A renormalized lower bound for the self-dual ANNNI chain

Each site n ∈ ℤ has a spin ½, with Pauli matrices Xₙ, Yₙ, Zₙ, and

H = Σₙ [−XₙXₙ₊₁ − Zₙ − 1.5 (ZₙZₙ₊₁ + XₙXₙ₊₂)].

Bound the ground-state energy per site, e, by consistent marginals that a matrix-product tensor compresses.

Bounds are rounded outwards (lower ones down, upper ones up). Gaps come from the printed numbers.

Take the matrix-product state with A(↑) = [[6, −1], [−1, 3]] and A(↓) = [[3, 2], [2, 0]]. On the entries 11, 12, 22 of a symmetric M, its transfer map M → ΣAMAᵀ is [[45, 0, 5], [0, 23, −3], [5, −6, 9]], with leading eigenvalue 45.70. Contracting with the fixed point [[0.878, −0.016], [−0.016, 0.122]] (shown rounded) on both sides gives ⟨XₙXₙ₊₁⟩ = 0.6763, ⟨Zₙ⟩ = 0.5849, ⟨ZₙZₙ₊₁⟩ = 0.4954 and ⟨XₙXₙ₊₂⟩ = 0.6063, so e ≤ −2.9137. Bond dimension χ = 48 gives e ≤ −2.9261. The best product state found has −2.7500, which puts the correlation energy at about 0.1761. Gaps to −2.9261, in brackets below, are fractions of that.

Minimizing the energy over density matrices of a window whose left and right marginals agree gives e ≥ −3.334 on 3 sites (232%), −3.154 on 4 (129%), −3.057 on 5 (74%), −3.016 on 6 (51%), −2.990 on 7 (36%) and −2.975 on 8 (28%), the last in 13 s.

Beyond six sites, keep only ω = (1⊗W⊗1)ρ(1⊗W⊗1)ᵀ, of side 4χ², where W sends the inner spins to the product of their matrices: ↑↑ → [[37, −9], [−9, 10]], ↑↓ → [[16, 12], [3, −2]], ↓↑ → [[16, 3], [12, −2]], ↓↓ → [[13, 6], [6, 4]], and so on. If R and L multiply in one more spin's matrix on the right and on the left, the next length's ω′ ⪰ 0 has tr_right ω′ = (1⊗R)ω(1⊗R)ᵀ and tr_left ω′ = (L⊗1)ω(L⊗1)ᵀ. The state is also averaged over the rotation by π about z, which the six-site ρ must respect. The true state meets all these conditions whatever the tensor, so each entry below is a lower bound on e. A column ends when it stalls, closes the gap or reaches a preset length.

sites | side of ρ | the tensor above | a χ = 3 tensor with energy −2.9234 | a χ = 4 tensor with energy −2.9247
8 | 256 | −2.975 (28%), 0.2 s | −2.975 (28%), 0.5 s | −2.975 (28%), 3 s
12 | 4096 | −2.950 (14%), 0.2 s | −2.948 (12%), 2 s | −2.947 (12%), 16 s
16 | 65536 | −2.942 (9.0%), 0.4 s | −2.939 (7.3%), 3 s | −2.938 (6.8%), 27 s
24 | 2²⁴ | −2.938 (6.8%), 0.6 s | −2.9323 (3.5%), 5 s | −2.9315 (3.1%), 56 s
32 | 2³² | −2.938 (6.8%), 1 s | −2.9304 (2.4%), 7 s | not run

Compression leaves a gap of 0.0043 at best in this table, 11 times smaller than the 0.0489 of eight full sites. A random χ = 2 tensor gives −2.979 (30%) on 12 sites. Altogether −2.9304 ≤ e ≤ −2.9261. The lower bound comes from the table's entry for 32 sites and χ = 3, and the upper from the state with χ = 48, by separate certificates that are not printed.

uncertified mean | optimum on 32 sites, χ = 3 | a trial state of large χ
XₙXₙ₊₁ | 0.6207 | 0.6266
Zₙ | 0.6316 | 0.6267
ZₙZₙ₊₁ | 0.5634 | 0.5577
XₙXₙ₊₂ | 0.5553 | 0.5575